One electron on the bare nuclei of C₂HClO₃ (SMILES O=C(O)C(=O)Cl)

The 7 nuclei of C₂HClO₃ are fixed by this idealized Z-matrix, in bohr and degrees:
O1
C2 O1 2.3
O3 C2 2.55 O1 121
C4 C2 2.95 O1 125 O3 180
O5 C4 2.3 C2 121 O1 180
Cl6 C4 3.3 C2 113 O1 0
H7 O3 1.85 C2 105 O1 0
One nonrelativistic electron in ℝ³ has H = −½Δ − Σ Zᵢ/rᵢ in atomic units. We enclose the deepest levels of this ion, C₂HClO₃⁵³⁺.

Bounds are rounded outwards (lower ones down, upper ones up). Percentages come from the printed numbers.

Near a nucleus Z, the other 6 attract by Φ + U₁ + U₂ + …, where the multipole Uₗ has the angular mean square (Mₗrˡ)²/(2l+1), so M₁ is the field. Its 1s level should be near e = −Z²/2 − Φ. Distances are shown rounded, but all sums use them unrounded.
Cl6: Φ = 8/5.68 + 6/5.22 + 8/7.53 + 6/3.3 + 8/5.01 + 1/8.73 ≈ 7.152, so e ≈ −151.652. The fields, 0.55 from C4, 0.32 from O5, 0.25 from O1, 0.22 from C2 and 2 more, combine to M₁ = 1.34; M₂ = 0.265 and M₃ = 0.061.

Cutting space into disjoint balls and their exterior, with Neumann conditions, lowers every level. For a nucleus alone in a ball of radius d, the slopes of hydrogen's regular s and p solutions at Zd give floors, in units of Z²: Cl (d = 0.9) has its first two levels above −0.501×289 and −0.126×289; O (d = 0.6) has no level under −0.509×64; C (d = 0.7) has no level under −0.522×36; H (d = 0.5) has no level under −3.056. In Cl6's ball the others attract by at most Σ Z/(distance − 0.9) ≈ 8/4.78 + 6/4.32 + 8/6.63 + 6/2.4 + 8/4.11 + 1/7.83, which rounds up to 8.9. The exterior's potential is harmonic, so it is lowest on some ball's surface. For each ball, here are that attraction, the floors under its first two levels, and the floor under the potential on its surface.
ball | others | first | second | surface
O1, O5 | 12.2 | −44.8 | – | −25.6
C2 | 18.2 | −37.0 | – | −26.8
O3 | 11.8 | −44.4 | – | −25.2
C4 | 18.5 | −37.3 | – | −27.1
Cl6 | 8.9 | −153.7 | −45.4 | −27.8
H7 | 14.5 | −17.6 | – | −16.5
So at most one level lies under ρ = −45.4, set by Cl6's second level, and the ground energy is at least −153.7, against −1458 for the united atom. The balls tried give no ρ a full hartree above the 1s levels of C and O, so those aren't enclosed.

With that count, Temple's lower bound lies about σ²/(−45.4 − e) under the energy of a trial function with variance σ². A plain 1s has σ² ≈ M₁²/Z² + 9M₂²/2Z⁴ + 45M₃²/Z⁶. The factor 1 + Σ Uₗ(1/(lZ²) + r/((l+1)Z)), over l ≤ L, cancels those multipoles and gains about 9M₁²/4Z⁴ + 15M₂²/2Z⁶ + 525M₃²/8Z⁸.
Cl6: σ² ≈ 1.34²/289 + 0.265²/18560 + 0.061²/536390 ≈ 0.0062, and with every remainder bounded it is at most 0.0063, costing 0.0063/106 = 5.9×10⁻⁵. Polarizing gains 4.8×10⁻⁵ + 2.2×10⁻⁸ + 3.5×10⁻¹¹, and leaves σ² ≤ 4.2×10⁻⁶, 2.5×10⁻⁸, 1.8×10⁻⁸ for L = 1, 2, 3.

Temple's and Ritz's bounds take 70 ms of interval arithmetic. The table has the level's enclosure without polarization, its widths before rounding as L grows, and the best enclosure.
level | near | L=0 | widths at L=1, 2, 3 | best | width/Φ
1 | Cl6 | [−151.652011, −151.651951] | 4×10⁻⁸, 2×10⁻¹⁰, 1×10⁻¹⁰ | [−151.652000189, −151.652000188] | 1×10⁻⁸%

To more digits Cl6's e is in [−151.6519515, −151.6519514], so level 1 lies between 4.86×10⁻⁵ and 4.88×10⁻⁵ below it. The balls' −153.7 was 1.4% too low.